Weighted clusters for the spin-1/2 Heisenberg model on a bond-depleted kagome lattice, J = (1, 1, 0.3)

Spins 1/2 sit on an infinite kagome lattice with 1/6 of its bonds removed. Its 2D cell has six sites (A1, A2, B1, B2, C1, C2), and B2(1,0) is B2 shifted by (1,0) cells. Each cell's ten bonds form three symmetry classes:
class 1, J₁ = 1: A1–B1, A1–B2, A2–B1, A2–B2(1,0) (making chains)
class 2, J₂ = 1: A1–C1, A1–C2, A2–C1(1,1), A2–C2(0,1) (making chains)
class 3, J₃ = 0.3: B1–B2, B1–B2(1,0) (making chains)
H = Σ J Sᵢ·Sⱼ counts each bond once, with ħ = 1. Bound the ground-state energy per site, e.

Bounds are rounded outwards (lower ones down, upper ones up). Unless stated otherwise, gaps and percentages come from the printed numbers.

Let c₁, c₂, c₃ be the means of ⟨S·S⟩ over each class. Then e = (2/3)c₁ + (2/3)c₂ + 0.1 c₃. Adding angular momenta shows 2c₂ ≥ −1 on a two-arm star (A1, C1, C2), 2c₁ + 2c₂ ≥ −3/2 on a four-arm star (A1, B1, B2, C1, C2) and 2c₁ + c₃ ≥ −3/4 on a triangle (A1, B1, B2). Multiplying by 0.1, 7/30 and 0.1 and summing gives e ≥ −0.5250.

Any state bounds e from above. These repeat a unit along the given cell vectors, perhaps with commuting or disjoint gates on top, so that interval arithmetic can evaluate them on the infinite lattice.
optimized unit | repeated by | e ≤
six unentangled spins | (1,0) (0,1) | −0.3083
six spins with 10 commuting gates exp(−iθSᶻSᶻ), one a bond, in local axes | (1,0) (0,1) | −0.4403
two 12-site clusters | (3,−1) (1,1) | −0.4221
one 12-site cluster joined by three 4-site gates | (1,1) (1,−1) | −0.4520

For Anderson's cluster bound, spread one cell's total couplings, 4 for c₁, 4 for c₂ and 0.6 for c₃, over the matching terms in a cluster, to make an operator W. Averaged over its symmetry copies, ⟨W⟩ = 6e in the ground state, so e ≥ λ/6 for its lowest eigenvalue λ. The weights can be tuned, and other terms added with weights that cancel over equivalent places, since neither changes that average. These are five of 46 clusters tried with tuned weights, each the best trade-off of bound and simplicity in its size range, except V, picked as a weaker contrast:
I, a class-1 bond with four of its five neighbours: A1, B1, B2, C2, B2(1,0), C1
II, a class-1 bond with its five neighbours and one further site: A1, B1, B2, B2(1,0), A2, C2, C1, A2(0,−1)
III, a 7-site ring with four of its seven neighbours: A1, B1, B2(1,0), A1(1,0), C1(1,0), A2(0,−1), C2, B2, B1(1,0), B1(0,−1), B2(1,−1)
IV, a 7-site ring with six of its seven neighbours: A1, B1, B2(1,0), A1(1,0), C1(1,0), A2(0,−1), C2, B2, B1(1,0), B1(0,−1), B2(1,−1), C1, C2(1,0)
V, a triangle with its six neighbours and four further sites: A1, B1, B2, A2, A2(−1,0), B1(−1,0), B2(1,0), C1, C2, C1(0,1), C2(0,1), C1(1,1), C2(−1,1)

The table has certified lower bounds on e, with the number of free weights in brackets. The gap is from a row's best bound to the best trial state's energy, relative to that energy's magnitude, 0.4520.
cluster | sites | bonds by class | equal weights | tuned weights | added pair terms | added four-site terms | gap | seconds
I | 6 | 2+2+2 | −0.5099 | −0.4735 (3) | −0.4735 (5) | −0.4735 (11) | 4.8% | 0.1
II | 8 | 4+3+2 | −0.5604 | −0.4733 (6) | −0.4731 (10) | −0.4728 (23) | 4.6% | 0.3
III | 11 | 6+4+4 | −0.4942 | −0.4708 (5) | −0.4652 (10) | −0.4649 (58) | 2.9% | 5
IV | 13 | 6+6+4 | −0.4731 | −0.4631 (6) | −0.4610 (17) | not run | 2.0% | 2
V | 13 | 6+6+3 | −0.4702 | −0.4687 (5) | −0.4614 (17) | not run | 2.1% | 2
On IV, tuned weights close 47% of the gap from −0.4731 and added pair terms 10%.

Number the sites of IV from 1 to 13. Each row's terms share its weight evenly.
for | terms | equal weight | mean in a ground state of that W | tuned weight
c₁ | 1–2, 3–4 | 4/3 | −0.311 | 1.157
c₁ | 1–8, 4–9 | 4/3 | −0.399 | 1.022
c₁ | 6–10, 6–11 | 4/3 | −0.402 | 1.821
c₂ | 1–7, 4–5 | 4/3 | −0.313 | 1.226
c₂ | 1–12, 4–13 | 4/3 | −0.407 | 0.872
c₂ | 5–6, 6–7 | 4/3 | −0.318 | 1.902
c₃ | 2–3 | 0.15 | −0.441 | −0.496
c₃ | 2–8, 3–9 | 0.3 | 0.194 | 0.605
c₃ | 10–11 | 0.15 | 0.250 | 0.491
Equal weights let c₃ be −0.441 on 2–3 but 0.250 on the equivalent 10–11. Tuning gives these two terms the weights −0.50 and 0.49, and both means become 0.218 in a mixture of the tuned W's lowest states. For total Sᶻ = 3/2, 5/2, 7/2, 9/2, 11/2, W's lowest levels are −2.7783, −2.7783, −2.7783, −1.5351, −0.2256, and no other sector goes below the least of them. With these rounded weights, interval Cholesky factorization proves W ≥ −2.7784, so e ≥ −0.4631.

That optimum still tells apart operators that the lattice makes equivalent. Added terms equalize the sets (a), (b) and (c) in turn, each the best of up to four tried, using five of the eleven further free weights.
set | added terms | mean just before its turn | weight
(a) | S·S on 2–12, 3–13 | 0.242 | 0.357
(a) | S·S on 5–9, 7–8 | 0.222 | −0.254
(a) | S·S on 5–10, 7–11 | 0.226 | −0.103
(b) | S·S on 2–7, 3–5 | 0.219 | −0.199
(b) | S·S on 5–11, 7–10 | 0.225 | −0.134
(b) | S·S on 8–12, 9–13 | 0.248 | 0.333
(c) | S·S on 5–7 | 0.218 | −0.218
(c) | S·S on 5–13, 7–12 | 0.223 | 0.218
The nine earlier weights are now 1.399, 1.257, 1.344, 1.433, 1.132, 1.435, −0.492, 0.67, 0.422. With this rounding, W ≥ −2.7667, so e ≥ −0.4612, a gain of 0.0019. With unrounded weights, the three steps bring 23.6%, 71.7% and 4.7% of the gain. The table's −0.4610 comes from a separate certificate, with all 17 free weights tuned to seven decimals.

The best lower bound is the table's entry for IV with added pair terms, whose certificate isn't printed. So −0.4610 ≤ e ≤ −0.4520, which is 0.1437 to 0.1527 below the unentangled state's −0.3083. Diagonalizing 18 sites with periods (2,−1) (1,1) gives an uncertified −0.4596.
uncertified mean | optimum of cluster IV | best trial state | difference × coefficient in e
c₁ | −0.3789 | −0.3598 | 0.0127
c₂ | −0.3449 | −0.3497 | −0.0032
c₃ | 0.2159 | 0.2094 | −0.0007
The last column adds up to 0.0088, which differs from cluster IV's gap of 0.0090 owing to rounding.

Retuning cluster IV, without added terms, at other values of J₂ gives these bounds, beside its uncertified means:
J₂ | e ≥ | c₁ | c₂ | c₃
0.25 | −0.3172 | −0.46 | −0.20 | 0.20
0.5 | −0.3574 | −0.43 | −0.27 | 0.20
0.75 | −0.4071 | −0.40 | −0.32 | 0.21
1.25 | −0.5236 | −0.35 | −0.37 | 0.22
1.5 | −0.5872 | −0.33 | −0.39 | 0.23
2 | −0.7208 | −0.30 | −0.41 | 0.23
Used as a trial state at another J₂, the original ground state has energy e + ((2/3)c₂)(J₂ − 1), which can't be below that row's bound. Since e ≤ −0.4520, J₂ = 2 gives c₂ ≥ (−0.7208 + 0.4520)/(2/3) ≥ −0.404 and J₂ = 0.5 gives c₂ ≤ (−0.3574 + 0.4520)/(−1/3) ≤ −0.283.